A moment hierarchy for spins 1/2 on a polyhedron of 12 quadrilaterals and 4 pentagons

All 20 sites have spin s = 1/2. H = Σ J Sᵢ·Sⱼ over 34 bonds:
J = 1 on the path 1–2–…–20, 1–6, 1–17, 2–5, 3–11, 3–18, 4–10, 5–8, 6–16, 7–14, 9–12, 9–14, 11–19, 13–20, 15–20, 17–20
It has 1,048,576 states and 8 site symmetries. Enclose its ground-state energy E₀.

Bounds are rounded outwards (lower ones down, upper ones up). Gaps and percentages come from the printed bounds.

Luttinger–Tisza. As a matrix, J + diag(μ) ⪰ 0 for μ = 2.64 on {1,2,4,10,12,13,15,16}, 3.45 on {3,5,6,9,11,14,17,20} and 2.49 on {7,8,18,19}. Then H + ½Σ μSᵢ² is a sum of squares, and E₀ ≥ −½Σ μ s(s+1) = −½(8×2.64×0.75 + 8×3.45×0.75 + 4×2.49×0.75) ≥ −22.005. With s² instead, unentangled states have ⟨H⟩ ≥ −7.335.

Or split H into solvable pieces and their symmetry images, and add up the minima. S(A) sums the spins on the sites A:
  0.5 S₃·S(2,4,11,18) ≥ −0.5×(1/2)×(2 + 1) = −0.75 [8 images]
  0.5 S₁·S(2,6,17) ≥ −0.5×(1/2)×(3/2 + 1) = −0.625 [8 images]
  0.5 S₇·S(6,8,14) ≥ −0.5×(1/2)×(3/2 + 1) = −0.625; likewise S₈·S(5,7,9), S₁₈·S(3,17,19) and S₁₉·S(11,18,20)
Pairs in several pieces get their full J: 2×0.5 = 1 on 1–2, 1–6, 1–17, 3–11, 3–18, 7–8 (and pairs equivalent by symmetry). So E₀ ≥ −8×0.75 − 8×0.625 − 4×0.625 = −13.5. Luttinger–Tisza's optimum would make 0.5 S₃·S(2,4,11,18) ≈ −1.29, below its minimum.

Singlets on 1–17, 2–5, 3–18, 4–10, 6–16, 7–8, 9–12, 11–19, 13–20, 14–15 give E₀ ≤ −10×0.75 = −7.5.

Matrix-product states of spin 0 keeping 10, 30, 100 and 252 multiplets (2 s) certify E₀ ≤ −11.578, −11.680, −11.687 and −11.687. From below, minimize ⟨H⟩ over moments that obey ⟨O†O⟩ ≥ 0 for O in a growing span of operators, and two commutator conditions that any ground state meets. Quadratics are Sᵢ·Sⱼ, Sᵢ×Sⱼ and the symmetric traceless tensors SᵢᵃSⱼᵇ. Gaps are relative to the best trial energy, −11.687:
  the identity and the 20 spins, which is Luttinger–Tisza with the best μ (30 moments, <0.1 s): E₀ ≥ −21.986, gap 88%
  + quadratics on the 34 bonds (237 moments, 0.2 s): E₀ ≥ −12.400, gap 6.1%
  + quadratics on 94 pairs within distance 2 (1211 moments, 2 s): E₀ ≥ −12.233, gap 4.7%
  + quadratics on all 190 pairs (1928 moments, 10 s): E₀ ≥ −11.973, gap 2.4%
  + ⟨[H, Sᵢ·Sⱼ×Sₖ]⟩ = 0 (1928 moments, 10 s): E₀ ≥ −11.942, gap 2.2%
  + ⟨[O†, [H, O]]⟩ ≥ 0 (1928 moments, 31 s): E₀ ≥ −11.896, gap 1.8%
So −0.5948 ≤ E₀/20 ≤ −0.5843. Entanglement gains at least −7.335 + 11.687 = 4.352, and the enclosure's width, 0.209, is 4.8% of that.

The quadratics gain 10.013 in reaching −11.973. That bound falls to −12.186 (2% of the gain lost) without Sᵢ·Sⱼ, falls to −12.124 (2% of the gain lost) without Sᵢ×Sⱼ and falls to −11.987 (under 1% of the gain lost) without the tensors.

Uncertified mean ⟨Sᵢ·Sⱼ⟩ in the last relaxation (trial state in brackets), for 58 of the 190 pairs:
  distance 1: −0.412 (−0.407) on 4 pairs like 1–2, −0.418 (−0.434) on 8 pairs like 1–6, −0.281 (−0.255) on 8 pairs like 1–17, −0.348 (−0.355) on 4 pairs like 3–11, −0.275 (−0.252) on 8 pairs like 3–18, −0.528 (−0.554) on 2 pairs like 7–8
  distance 2: 0.098 (0.093) on 8 pairs like 1–3
  distance 3: −0.117 (−0.114) on 8 pairs like 1–4
  distance 4: 0.006 (0.002) on 8 pairs like 1–9
The pieces' gap of 16% arises as the trial state's unrounded correlations give 0.5 S₃·S(2,4,11,18) ≈ −0.65 against −0.75, 0.5 S₁·S(2,6,17) ≈ −0.55 against −0.625 and 0.5 S₇·S(6,8,14) ≈ −0.53 against −0.625.

With ⟨H⟩ at most the trial energy, quadratics and commutators certify that in any ground state ⟨Sᵢ·Sⱼ⟩, averaged over the 8 pairs like 3–18, is in [−0.364, −0.169], out of [−0.75, 0.25]. Likewise S(S+1) ≤ 1.7, so the total spin is 0.